Levels of the one-dimensional well sech²(x) − 0.25 sech⁴(x), from integrals of the potential

On the whole line, H = −d²/dx² − g v(x), with v = sech²(x) − 0.25 sech⁴(x). Write its levels as −κ², with κ₁ > κ₂ > …. Bound κ₁ for g = 0.3, 0.8, 2.2, 4, 8 and 20, using only integrals of v and its derivatives. Relative errors are in brackets.

Bounds are rounded outwards (lower ones down, upper ones up). Percentages come from the printed numbers.

The Faddeev–Zakharov trace identities say that Σκ = I₁ + m₀, Σκ³ = I₃ − 3m₂, Σκ⁵ = I₅ + 5m₄ and Σκ⁷ = I₇ − 7m₆. The I are the Korteweg–de Vries integrals below, and mₙ = −∫₀^∞ kⁿ ln|t(k)| dk/π, where t is the transmission amplitude. Since |t| ≤ 1, the mₙ are moments of a positive measure, and dropping them gives bounds that alternate in direction.

Here v′ = (sech²(x) − 2) tanh(x) sech²(x) and v″ = (−2 + 6 tanh²(x) + sech²(x) − 5 sech²(x) tanh²(x)) sech²(x). Over the whole line, and enclosed in interval arithmetic,
∫v = 5/3 ≈ 1.666667
∫v² = 6/7 ≈ 0.8571429
∫v³ = 1808/3465 ≈ 0.5217893
∫v⁴ = 15248/45045 ≈ 0.33850594
∫v′² = 176/315 ≈ 0.55873016
∫vv′² = 10592/45045 ≈ 0.235142635
∫v″² = 832/693 ≈ 1.200577

I₁ = (1/4)∫gv ≈ 0.4166667g
I₃ = (3/16)∫g²v² ≈ 0.1607143g²
I₅ = (5/32)∫(g³v³ − g²v′²/2) ≈ 0.08152958g³ − 0.04365079g²
I₇ = (35/256)∫(g⁴v⁴ − 2g³vv′² + g²v″²/5) ≈ 0.04628011g⁴ − 0.06429681g³ + 0.03282828g²

For g ≤ 2.2 there is exactly one level: I₁ > 0 requires one, a wall at x = 0 removes at most one, and a validated node count finds none on either side of it. So κ₁ lies above I₁ and I₅^(1/5) (if I₅ > 0), and below I₃^(1/3) and I₇^(1/7). Cauchy–Schwarz does better: m₂² ≤ m₀m₄ raises the lower bound, and m₄² ≤ m₂m₆ lowers the upper one. Errors are measured from the middle of the node count's interval.
- g = 0.3: the four integrals are about 0.125000, 0.0144643, −0.00172727 and 0.00159340. So κ₁ is above 0.125 (39%), and below 0.244 (19%) and 0.399 (95%). Cauchy–Schwarz leaves 0.158 (23%) to 0.227 (11%), and node counting gives 0.2050 < κ₁ < 0.2051.
- g = 0.8: the four integrals are about 0.333333, 0.102857, 0.0138066 and 0.00704647. So κ₁ is above 0.333 (26%) and 0.424 (5.7%), and below 0.469 (4.3%) and 0.493 (9.7%). Cauchy–Schwarz leaves 0.436 (3.0%) to 0.4548 (1.2%), and node counting gives 0.44954 < κ₁ < 0.44955.
- g = 2.2: the four integrals are about 0.916667, 0.777857, 0.656857 and 0.558396. So κ₁ is above 0.9166 (0.32%) and 0.91937 (0.022%), and below 0.91968 (0.012%) and 0.92013 (0.061%). Cauchy–Schwarz leaves 0.91940 (0.018%) to 0.919590 (0.0022%), and node counting gives 0.9195696 < κ₁ < 0.9195697.

With any number of levels, κ₁³ ≤ I₃, κ₁⁷ ≤ I₇ and κ₁² ≥ I₅/I₃. If κ₁³ has to exceed I₃/2, then κ₁⁵ + (I₃ − κ₁³)^(5/3) ≥ I₅ is stronger.
- g = 4: the four integrals are about 1.66667, 2.57143, 4.51948 and 8.25796. So κ₁ is below 1.371 (1.4%) and 1.35202 (0.025%), and above 1.325 (2.0%) and 1.3506 (0.080%). As I₁ exceeds the best upper bound, there are at least two levels. Node counting gives 1.351676 < κ₁ < 1.351677, and numerically κ ≈ 1.352 and 0.4405, whose cubes make up 99% of I₃.
- g = 8: the four integrals are about 3.33333, 10.2857, 38.9495 and 158.744. So κ₁ is below 2.18 (6.0%) and 2.0625 (0.26%), and above 1.94 (5.7%) and 2.05657 (0.027%). As I₁ exceeds the best upper bound, there are at least two levels. Node counting gives 2.057119 < κ₁ < 2.057120, and numerically κ ≈ 2.057, 1.162 and 0.1931, whose cubes make up 99.9% of I₃.
- g = 20: the four integrals are about 8.33333, 64.2857, 634.776 and 6903.57. So κ₁ is below 4.01 (16%) and 3.536 (1.9%), and above 3.14 (9.6%). As I₁ exceeds twice the best upper bound, there are at least three levels. Node counting gives 3.4715 < κ₁ < 3.4716, and numerically κ ≈ 3.4715, 2.5945, 1.6660 and 0.70368, whose cubes make up 99.98% of I₃.